The spin of five strongly repelling electrons on a seven-site cluster with 12 bonds

The seven sites have one orbital each, and the 12 bonds are 1–2–3–4–5–6, 1–4, 1–5, 3–5, 3–7, 4–6, 4–7 and 5–7. The Hamiltonian is H = −t Σ hᵢⱼ + U Σ nᵢ↑nᵢ↓, where hᵢⱼ = Σσ (c†ᵢσ cⱼσ + h.c.) hops along a bond. Here t = 1, so energies are in units of t.

This finite Hubbard model holds five electrons, and E(S) is its lowest energy with total spin S. Which spin does the ground state have at large U, and from which U on can that be proved?

Each U that suffices for the proof is rounded up, as are bounds marked ≤. Ratios come from the printed numbers.

The one-electron levels are −3.75962, −0.86402, −0.51409, 0.36959, 1, 1.32798 and 2.44015. The fully polarized state fills the lowest five, for an energy of −3.7681 at any U. Let T be the hopping, P project on states with no doubly occupied site, and Q = 1 − P. At U = ∞ only PTP is left.

S | multiplets in P | in Q | lowest of T | lowest of PTP
1/2 | 105 | 385 | −9.7614 | −5.02996
3/2 | 84 | 140 | −8.5278 | −4.97164
5/2 | 21 | 0 | −3.7681 | −3.76814

The doublet wins at U = ∞, and since that state feels no repulsion, its energy E* ≈ −5.02996 is an upper bound at every U. For another spin, let γ be the height of PTP above E*, and κ the depth of T below E*, so that Q(H − E*)Q ≥ U − κ. With B = QTP, the Schur complement shows that this spin lies above E* once U > κ + ‖B(PTP − E*)⁻¹B†‖, and more crudely once U > κ + ‖B‖²/γ. For S = 3/2 the crude value is about 3.4978 + 18.42/0.05832. Keeping all of QHQ gives the exact U at which the spin passes E*. Each value is rounded up and verified (0.03 s in all), and covers every larger U. S = 5/2 has no states in Q, and stays above E*.

S | κ | γ | ‖B‖² | U that suffices: crude | with the resolvent | with all of QHQ
3/2 | 3.4978 | 0.05832 | 18.42 | 320 | 290 | 284

So the ground state is a doublet for every U ≥ 284. The crude test asks for 1.13 times that, and the resolvent for 1.02 times. The doublet's own energy is lower at finite U, and an upper bound found at one U holds for all smaller U. Using it in place of E* extends the proof a step at a time.

from U | E(1/2) ≤ | first other spin to reach it | proved down to U
284 | −5.0900 | 3/2 | 139
139 | −5.1516 | 3/2 | 90.3
90.3 | −5.2155 | 3/2 | 66
66 | −5.2814 | 3/2 | 51.4
51.4 | −5.3496 | 3/2 | 41.7
41.7 | −5.4197 | 3/2 | 34.7
34.7 | −5.4929 | 3/2 | 29.4
29.4 | −5.5696 | 3/2 | 25.3

Together these prove S = 1/2 for all U ≥ 25.3, where we stop. Uncertified values of E(S) − E*, for the spins that depend on U, are:

U | S = 1/2 | S = 3/2
10 | −1.356 | −1.218
20 | −0.763 | −0.676
50 | −0.328 | −0.259
100 | −0.168 | −0.105
200 | −0.085 | −0.024
500 | −0.034 | 0.025
1000 | −0.017 | 0.042

Other electron numbers N < 7 go the same way.

N | E* | other S | κ | γ | ‖B‖² | U with the resolvent | with all of QHQ
2 | −5.9887 (S = 0) | 1 | −1.3651 | 1.3651 | 0.00 | 0 | 0
3 | −6.3400 (S = 1/2) | 3/2 | −1.2023 | 1.2023 | 0.00 | 0 | 0
4 | −5.9760 (S = 1) | 0 | 3.2713 | 0.0947 | 21.34 | 162 | 154
4 | the same | 2 | −1.2079 | 1.2079 | 0.00 | 0 | 0
6 | −2.8770 (S = 1) | 0 | 7.3985 | 0.0466 | 25.17 | 447 | 438
6 | the same | 2 | 4.6508 | 0.0671 | 17.36 | 245 | 239
6 | the same | 3 | −0.4368 | 0.4368 | 0.00 | 0 | 0